An image state outside a metal in a pressing field

The image charge is 1, and its plane lies β = 0.5 behind the wall, so v = 0.25/(z + 0.5). In atomic units H = −½ d²/dz² + V on the continuum z > 0, with a hard wall at 0 and V = −v + 0.0001z. Enclose E, the third level.

Bounds are rounded outwards (lower ones down, upper ones up), and coefficients so as to lower each tangent and raise the parabola. Gaps and percentages come from the printed numbers.

Near 0, v ≈ 0.5 − z, and far out v ≈ 0.25/z − 0.125/z². Since V ≥ −0.25/z, the Coulomb level with two nodes, n = 3, gives E ≥ −0.25²/(2·3²) = −1/288. V is convex in 1/z, so it lies above its tangent at z = 29, 0.00565 − 0.3257/z. Hence E ≥ 0.00565 − 0.3257²/(2·3²) ≥ −0.00025. V is concave in z², so it lies below the parabola −0.003986 + 0.000001647z² that touches at z = 55. Its frequency is ω = √0.000003294, so E ≤ −0.003986 + 5.5ω ≤ 0.005997.

Some values, each from the unrounded v:
z | z·v | V | tangent | parabola
1 | 0.167 | −0.167 | −0.320 | −0.00398
4 | 0.222 | −0.0552 | −0.0758 | −0.00396
10 | 0.238 | −0.0228 | −0.0269 | −0.00382
20 | 0.244 | −0.0102 | −0.0106 | −0.00333
30 | 0.246 | −0.00520 | −0.00521 | −0.00250
40 | 0.247 | −0.00217 | −0.00249 | −0.00135
60 | 0.248 | 0.00187 | 2.22e-4 | 0.00194
100 | 0.249 | 0.00751 | 0.00239 | 0.0125
200 | 0.249 | 0.0188 | 0.00402 | 0.0619

Temple's E ≥ ⟨H⟩ − variance/(ρ − ⟨H⟩) needs a floor ρ under all but three levels. The tangent at z = 40, with n = 4, gives 0.00792 − 0.4039²/(2·4²) ≥ 0.00282. Counting nodes in a staircase below V gives ρ = 0.00522.

Lehmann's and Ritz's bounds from z (1 + αz)exp(−αz), with a geometric sequence of α chosen afresh in each row. The moments (uncertified) are Ritz's, and the variance is that of the mixture with the highest Temple bound. Gaps are relative to the last ⟨v⟩.
functions | first α | ratio | ⟨z⟩ | ⟨v⟩ | variance | lower | upper | gap/⟨v⟩ | seconds, given the α
3 | 0.089 | 1.3 | 49.1 | 0.00712 | 4.4e-6 | 0.0005 | 0.0020 | 0.17 | 0.01
4 | 0.08 | 1.2 | 43.1 | 0.00836 | 4.6e-6 | 0.00093 | 0.00181 | 0.10 | 0.02
5 | 0.09 | 1.5 | 43.6 | 0.00873 | 1.2e-6 | 0.00143 | 0.00178 | 0.040 | 0.02
7 | 0.09 | 1.5 | 44.0 | 0.00862 | 3.3e-7 | 0.001681 | 0.001777 | 0.011 | 0.02
10 | 0.08 | 1.3 | 42.6 | 0.00879 | 9.5e-8 | 0.001723 | 0.001736 | 0.0015 | 0.03
14 | 0.06 | 1.3 | 42.6 | 0.00880 | 4.4e-9 | 0.00173447 | 0.00173504 | 6.5e-5 | 0.04
19 | 0.09 | 1.2 | 42.5 | 0.00880 | 6.8e-11 | 0.001734909 | 0.001734927 | 2.0e-6 | 0.05

So 0.001734909 ≤ E ≤ 0.001734927. Half of the variance comes from z < 5.0 with three functions, and from z < 70 with 19. Relative to ⟨v⟩, the earlier lower bounds fall short of the best upper one by 59% (Coulomb) and 23% (tangent).

Some low levels:
level | tangent | parabola | lower | upper
1 | −0.02502 | −0.01156 | −0.0224130 | −0.0224112
2 | −0.00576 | 0.00146 | −0.0041176 | −0.0041173
3 | −0.00025 | 0.005997 | 0.0017349 | 0.0017350
4 | 0.00282 | 0.009179 | 0.0053830 | 0.0053845